What does it cost to align the spins of Po¹⁹⁺?

The polonium ion Po¹⁹⁺ has 65 electrons and a fixed nucleus, with H = Σᵢ(−½∇ᵢ² − 84/rᵢ) + W (continuum, nonrelativistic, atomic units), where W sums 1/rᵢⱼ over 2080 pairs. Bound the lowest energy E(S) at total spin S = 1/2, 11/2, 21/2, 29/2, 39/2, 49/2, 55/2, 63/2 and 65/2, and compare it with the ground state's, E₀.

Bounds, including those on the percentage cost of full polarization, are rounded outwards (lower ones down, upper ones up). Gaps and percentages come from the printed numbers.

The Hartree–Fock determinant [Kr] 4d¹⁰ 4f¹⁴ 5s² 5p³ ⁴S° gives E₀ ≤ −20547. A multiplet of spin S or more has a component with 65/2 + S electrons up and 65/2 − S down, which fill levels separately. Without W, shell n holds n² of each at −3528/n²:

S | up, by shell | down, by shell | Σ 1/(2n²) | E(S) ≥
1/2 | 1 + 4 + 9 + 16 + 3 | 1 + 4 + 9 + 16 + 2 | 41/10 | −28930
11/2 | 1 + 4 + 9 + 16 + 8 | 1 + 4 + 9 + 13 | 3253/800 | −28692
21/2 | 1 + 4 + 9 + 16 + 13 | 1 + 4 + 9 + 8 | 401/100 | −28295
29/2 | 1 + 4 + 9 + 16 + 17 | 1 + 4 + 9 + 4 | 793/200 | −27978
39/2 | 1 + 4 + 9 + 16 + 22 | 1 + 4 + 8 | 874/225 | −27409
49/2 | 1 + 4 + 9 + 16 + 25 + 2 | 1 + 4 + 3 | 133/36 | −26068
55/2 | 1 + 4 + 9 + 16 + 25 + 5 | 1 + 4 | 257/72 | −25186
63/2 | 1 + 4 + 9 + 16 + 25 + 9 | 1 | 25/8 | −22050
65/2 | 1 + 4 + 9 + 16 + 25 + 10 | 0 | 95/36 | −18620

This already excludes S = 65/2 for the ground state. Smearing the 65 electrons to Gaussians of width s lowers their repulsion, and their difference from a screening charge (charges q shaped like exp(−r²/a²)) has a positive Coulomb energy. Dropping that square gives Onsager's inequality W ≥ Σᵢu(rᵢ) − D, with u(r) = maxₛ[Σq erf(r/√(a² + s²))/r − 1/(√(2π)s)] and D = ΣΣqq′/√(π(a² + a′²)). That leaves independent electrons, whose lowest levels we add up. In −½∇² − 84/r + u with no condition on the spin, (q, a) = (2.1, 0.019), (8, 0.059), (19.2, 0.16), (34.9, 0.4) gives D ≤ 7004.61 and, per electron, the lower bounds 1s² −3096.42, 2s² −543.54, 2p⁶ −526.23, 3s² −145.07, 3p⁶ −136.50, 3d¹⁰ −120.15, 4s² −46.27, 4p⁶ −42.35, 4d¹⁰ −34.98, 4f¹⁴ −24.78, 5s² −20.25, 5p³ −18.68, so E₀ ≥ −13887.84 − 7004.61 ≥ −20893.

Refitting the screening for each S, and taking a determinant of that spin, brackets each excitation energy:

S | determinant | E(S) ≤ | E(S) ≥ | E(S) − E₀
1/2 | [Kr] 4d¹⁰ 4f¹⁴ 5s² 5p³ | −20547 | −20893 | 0 to 346
11/2 | [Kr] 4d¹⁰ 4f¹¹ 5s 5p³ 5d⁴ | −20518 | −20859 | 0 to 375
21/2 | [Kr] 4d⁹ 4f⁷ 5s 5p³ 5d⁵ 5f⁴ | −20444 | −20774 | 0 to 449
29/2 | [Kr] 4d⁵ 4f⁷ 5s 5p³ 5d⁵ 5f⁷ 6s | −20340 | −20660 | 0 to 553
39/2 | [Ar] 3d⁹ 4s 4p³ 4d⁵ 4f⁷ 5s 5p³ 5d⁵ 5f⁷ 5g² 6s 6p³ | −20065 | −20367 | 180 to 828
49/2 | [Ne] 3s² 3p⁵ 3d⁵ 4s 4p³ 4d⁵ 4f⁷ 5s 5p³ 5d⁵ 5f⁷ 5g⁷ 6s 6p³ | −19406 | −19678 | 869 to 1487
55/2 | [Ne] 3s 3p³ 3d⁵ 4s 4p³ 4d⁵ 4f⁷ 5s 5p³ 5d⁵ 5f⁷ 5g⁹ 6s 6p³ 6d | −18941 | −19192 | 1355 to 1952
63/2 | 1s² 2s 2p³ 3s 3p³ 3d⁵ 4s 4p³ 4d⁵ 4f⁷ 5s 5p³ 5d⁵ 5f⁷ 5g⁹ 6s 6p³ 6d⁵ | −16634 | −16828 | 3719 to 4259
65/2 | 1s 2s 2p³ 3s 3p³ 3d⁵ 4s 4p³ 4d⁵ 4f⁷ 5s 5p³ 5d⁵ 5f⁷ 5g⁹ 6s 6p³ 6d⁵ 6f | −13445 | −13607 | 6940 to 7448

Here are the certificates for four of these rows. For S = 29/2, (q, a) = (3.1, 0.023), (11.2, 0.078), (24.3, 0.21), (25.9, 0.62) and D ≤ 6371.40 (the unrounded sum of self-energies near 167, 642, 1122, 432 and cross terms near 482, 402, 146, 1371, 524, 1085). For S = 39/2, (q, a) = (2.6, 0.021), (10.1, 0.07), (23.7, 0.2), (27.8, 0.65) and D ≤ 6033.65 (the unrounded sum of self-energies near 128, 581, 1120, 474 and cross terms near 405, 346, 125, 1275, 485, 1093). For S = 55/2, (q, a) = (2.5, 0.021), (9.5, 0.068), (18.2, 0.22), (34, 0.62) and D ≤ 5249.15 (the unrounded sum of self-energies near 119, 529, 601, 744 and cross terms near 377, 232, 155, 847, 584, 1061). For S = 65/2, (q, a) = (2.9, 0.035), (11.1, 0.12), (23.8, 0.33), (26.8, 0.75) and D ≤ 4383.61 (the unrounded sum of self-energies near 95.9, 410, 685, 382 and cross terms near 291, 235, 117, 849, 442, 878). Lower bounds on the filled levels:

subshell | S = 29/2 | S = 39/2 | S = 55/2 | S = 65/2
1s | 1↑ 1↓ −3111.26 | 1↑ 1↓ −3120.96 | 1↑ 1↓ −3156.48 | 1↑ −3249.19
2s | 1↑ 1↓ −557.12 | 1↑ 1↓ −566.34 | 1↑ 1↓ −596.59 | 1↑ −643.42
2p | 3↑ 3↓ −539.97 | 3↑ 3↓ −549.38 | 3↑ 3↓ −580.79 | 3↑ −634.67
3s | 1↑ 1↓ −157.61 | 1↑ 1↓ −164.68 | 1↑ −183.52 | 1↑ −202.60
3p | 3↑ 3↓ −149.13 | 3↑ 3↓ −156.42 | 3↑ −176.26 | 3↑ −197.32
3d | 5↑ 5↓ −132.93 | 5↑ 4↓ −140.75 | 5↑ −163.09 | 5↑ −186.93
4s | 1↑ 1↓ −55.05 | 1↑ −59.26 | 1↑ −66.83 | 1↑ −74.51
4p | 3↑ 3↓ −51.15 | 3↑ −55.41 | 3↑ −63.26 | 3↑ −71.51
4d | 5↑ −43.86 | 5↑ −48.26 | 5↑ −56.79 | 5↑ −65.66
4f | 7↑ −34.12 | 7↑ −38.80 | 7↑ −48.56 | 7↑ −57.24
5s | 1↑ −23.45 | 1↑ −25.32 | 1↑ −27.67 | 1↑ −30.74
5p | 3↑ −21.73 | 3↑ −23.57 | 3↑ −25.94 | 3↑ −29.14
5d | 5↑ −18.62 | 5↑ −20.40 | 5↑ −22.80 | 5↑ −26.04
5f | 7↑ −14.72 | 7↑ −16.41 | 7↑ −18.76 | 7↑ −21.64
5g | empty | 2↑ −12.44 | 9↑ −13.97 | 9↑ −16.17
6s | 1↑ −12.66 | 1↑ −13.44 | 1↑ −14.22 | 1↑ −15.22
6p | empty | 3↑ −12.63 | 3↑ −13.41 | 3↑ −14.43
6d | empty | empty | 1↑ −11.98 | 5↑ −12.94
6f | empty | empty | empty | 1↑ −10.92

So E(29/2) ≥ −14288.46 − 6371.40 ≥ −20660, E(39/2) ≥ −14333.01 − 6033.65 ≥ −20367, E(55/2) ≥ −13942.08 − 5249.15 ≥ −19192 and E(65/2) ≥ −9223.35 − 4383.61 ≥ −13607. As −20367 > −20547, every ground state of Po¹⁹⁺ has S ≤ 37/2. S = 29/2 is not excluded: its determinant is 207 above the best one, but its gap is 320. Between neighbouring rows the bounds prove E(39/2) < E(49/2), E(49/2) < E(55/2), E(55/2) < E(63/2) and E(63/2) < E(65/2).

Each gap, split by evaluating the steps in the determinant, against its exchange energy X (uncertified):

S | gap | smearing loss | dropped square | the rest | X | gap/X
1/2 | 346 | 150 | 193 | 3 | 358 | 0.97
11/2 | 341 | 148 | 190 | 3 | 356 | 0.96
21/2 | 330 | 143 | 184 | 3 | 351 | 0.94
29/2 | 320 | 139 | 179 | 2 | 348 | 0.92
39/2 | 302 | 129 | 170 | 3 | 343 | 0.88
49/2 | 272 | 114 | 156 | 2 | 331 | 0.82
55/2 | 251 | 105 | 144 | 2 | 329 | 0.76
63/2 | 194 | 78 | 115 | 1 | 303 | 0.64
65/2 | 162 | 60 | 101 | 1 | 282 | 0.57

From S = 1/2 to 65/2 the antiparallel pairs, which no Fermi hole keeps apart, go from 1056 to 0, and the smearing loss from 42% to 21% of X. Full polarization costs between 33.7% and 35.7% of the total binding energy.